The magnetization curve of a spin-(3/2, ½, ½) Heisenberg strip with three sites, three pentagons and two hexagons per cell

Each cell n ∈ ℤ has spins aₙ, bₙ and cₙ of lengths 3/2, ½ and ½ (ħ = 1), and

H = H₀ − h Sᶻ_total, with H₀ = Σₙ [aₙ·bₙ + cₙ·aₙ₊₂ + aₙ·aₙ₊₁ + 1.5 bₙ·cₙ + bₙ·cₙ₊₁].

Bound M, the ground state's Sᶻ per cell, for h ≥ 0.

Bounds on energies, M and h are rounded outwards (lower ones down, upper ones up). Widths come from the printed bounds.

Let e(h) be the ground-state energy per cell. At h = 4.8, the translates of

K = a₂·b₂ + c₁·a₃ + a₂·a₃ + 0.75 b₁·c₁ + 0.75 b₂·c₂ + b₁·c₂ − 2.4 aᶻ₂ − 2.4 aᶻ₃ − 1.35 bᶻ₁ − 3.45 bᶻ₂ − 3.45 cᶻ₁ − 1.35 cᶻ₂

add up to H. The lowest sectors of K begin at −8.649 for total Sᶻ = 1 (46 states), −9.390 for 2 (32), −9.391 for 3 (17) and −8.990 for 4 (6). So e(4.8) ≥ −9.391.

Below, L ≤ e comes in the same way from clusters of up to nine spins, with optimized weights. These are separate certificates, which are not printed, and L(4.8) = −8.9 improves on the bound from K. A matrix-product state with ⟨H₀⟩ ≤ ε and magnetization m (both rounded safely) gives e ≤ U = ε − hm, rounded up. Reversing all spins shows that M ≥ 0 for h > 0. A ground state at h is a trial state at h′, so (h′ − h)M ≤ U(h) − L(h′), and the best h′ on each side gives the last column. A cluster certificate proves M = 2.5 for h > 7.312.

h | ε | m | U | L | proved M
0 | −4.5577 | 0 | −4.5577 | −5.013 | within ±0.54
0.6 | −4.4997 | 0.1876 | −4.6122 | −5.069 | 0 to 0.74
1.2 | −4.3015 | 0.4066 | −4.7894 | −5.242 | 0 to 0.94
1.8 | −3.9376 | 0.6486 | −5.105 | −5.526 | 0.05 to 1.14
2.4 | −3.4196 | 0.8955 | −5.5688 | −5.937 | 0.27 to 1.33
3 | −2.8042 | 1.1239 | −6.1759 | −6.468 | 0.54 to 1.52
3.6 | −2.1258 | 1.3297 | −6.9127 | −7.155 | 0.81 to 1.66
4.2 | −1.3894 | 1.5187 | −7.7679 | −7.994 | 1.08 to 1.84
4.8 | −0.5869 | 1.6972 | −8.7334 | −8.9 | 1.31 to 1.96
5.4 | 0.2922 | 1.8696 | −9.8036 | −9.978 | 1.50 to 2.13
6 | 1.2634 | 2.04 | −10.9766 | −11.077 | 1.73 to 2.24
6.6 | 2.3346 | 2.21 | −12.2514 | −12.363 | 1.95 to 2.36
7.2 | 3.6817 | 2.4046 | −13.6314 | −13.663 | 2.12 to 2.49
7.8 | 4.375 | 2.5 | −15.125 | −15.125 | 2.5

The trial magnetization rises at every step of this grid until it saturates.

At h = 3.6, the rows 2.4 and 4.8 give (−5.937 + 6.9127)/1.2 ≤ M ≤ (−6.9127 + 8.9)/1.2. That interval depends on the cluster (a run of sites in the order a₁, b₁, c₁, a₂, …) as follows.

best of up to three clusters of each length, by the sum of both L | L(2.4) | L(4.8) | M(3.6) | width, as a part of saturation | time
b₁…a₃ | −7.033 | −9.391 | 0 to 2.07 | 83% | 0.1 s
a₁…a₃ | −6.157 | −8.933 | 0.62 to 1.69 | 43% | 0.7 s
c₁…a₄ | −6.012 | −8.906 | 0.75 to 1.67 | 37% | 0.9 s
first table (up to 9 spins) | −5.937 | −8.9 | 0.81 to 1.66 | 34% | 2 s

The rounded table can't prove an exactly flat plateau, but it limits how wide one can be. A state of magnetization M has ⟨H₀⟩ ≥ L + hM for every row of the first table. To be a ground state it must lie at or below every trial energy, which is possible only between the fields listed here for chosen values of M.

M | ⟨H₀⟩ ≥ | lowest h | highest h
1/2 | −4.626 | 0 | (−2.8042 + 4.626)/(1.1239 − 0.5) ≤ 2.93
3/2 | −1.694 | (−1.694 + 2.8042)/(1.5 − 1.1239) ≥ 2.95 | (0.2922 + 1.694)/(1.8696 − 1.5) ≤ 5.38